The shared triton in N-formylformimidic acid

In N-formylformimidic acid (SMILES O=C/N=C\O), let x be the part of the nuclei's displacement that changes sign when the triton moves from one O to the other, and y the accompanying part that does not, in mass-weighted units of 0.550 and 0.468 √u Å. In cm⁻¹, on the whole plane,

H = −55.7 ∂²/∂x² − 77 ∂²/∂y² + V(x) + 1960(y − x²)², V = −1922.9x² + 1047.4x⁴.

The surface was fitted to MP2/def2-TZVPP energies near the valley, for |x| ≤ 1 (rms error 40 cm⁻¹); the rounded numbers define H. With other modes frozen and an approximate barrier, its splittings can be far from the molecule's. Bound the lowest levels that are even and odd in x, E₀ and E₁, and δ = E₁ − E₀. All claims are about this model, not about experiment.

Bounds, including intermediate ones, derived ones and any figure marked "at least", are rounded outwards (lower ones down, upper ones up). Percentages and values of δ come from the printed numbers.

The valley y = x² has minima of −882.6 at x = ±0.958. At each x, the motion in y is an oscillator with ground energy √(77·1960) ≥ 388.484. Replacing it by that number lowers H (Brattsev and Epstein's form of the Born–Oppenheimer bound). The remaining −55.7 d²/dx² + V has certified levels above −470.386 and −443.166, so E₀ and E₁ are at least −81.902 and −54.682.

The same oscillator state, f(x)exp(−a(y − x²)²/2) with a = √(1960/77), gives Born and Huang's upper bounds. Its dependence on x adds 2·55.7·ax² ≤ 562.1x² to V, and the levels are at most 234.373 and 340.992. Holding the Gaussian at y = 0.6 instead turns V into 705.6 − 4274.9x² + 3007.4x⁴, and gives 208.028 and 228.941.

For a convergent lower bound, set aside 0.2 of the spring as a fixed oscillator:

1960(y − x²)² = 392(y − 0.6)² + 1568S² − (392/0.8)(x² − 0.6)², S = y − 0.6 − (x² − 0.6)/0.8.

V plus the negative term is about −15833.77 + 4573.54x² + 557.4(x² − 5.3)². So H is two oscillators, with quanta 1009.4 and 347.47, plus squares. Bazley and Fox's S² ≥ SPS, with P the projector on products of N states in x, of one parity, and L in y, and the like for the other square, leaves a finite matrix. The upper ends are Ritz values in (N + 1) × (L + 1) states. Past 8 × 6, each row is the tightest on E₀ of three sizes tried.

N × L | E₀ | E₁ | δ | time
3 × 2 | [−8907, 147] | [−7808, 169] | [−7955, 9076] | 20 ms
4 × 3 | [−6690, 98] | [−5554, 133] | [−5652, 6823] | 30 ms
6 × 4 | [−2057, 88] | [−887, 125] | [−975, 2182] | 30 ms
8 × 6 | [83.4, 85.1] | [120.1, 121.9] | [35.0, 38.5] | 40 ms
8 × 11 | [84.62, 84.75] | [121.423, 121.493] | [36.67, 36.88] | 70 ms
11 × 15 | [84.73692, 84.73738] | [121.48754, 121.48785] | [36.75016, 36.75093] | 200 ms

This passes the adiabatic lower bound at 8 × 6. Relative to the zero-point energy 967, that bound is off by 17%, Born and Huang's by 15% and the fixed Gaussian's by 13%. For this model of N-formylformimidic acid with a triton, the best bounds above give 36.75016 ≤ δ ≤ 36.75093. Differences of one-sided bounds are not bounds: the valley alone gives δ ≈ 27.22 (too low), Born and Huang's state gives δ ≈ 106.619 (too high) and the fixed Gaussian gives δ ≈ 20.913 (too low). E₀ lies below the saddle's energy plus the zero-point energy in y, by at least 300.

Gaps and ratios use the printed bounds unless stated. Intermediate decimals and uncertified values are each rounded from full precision.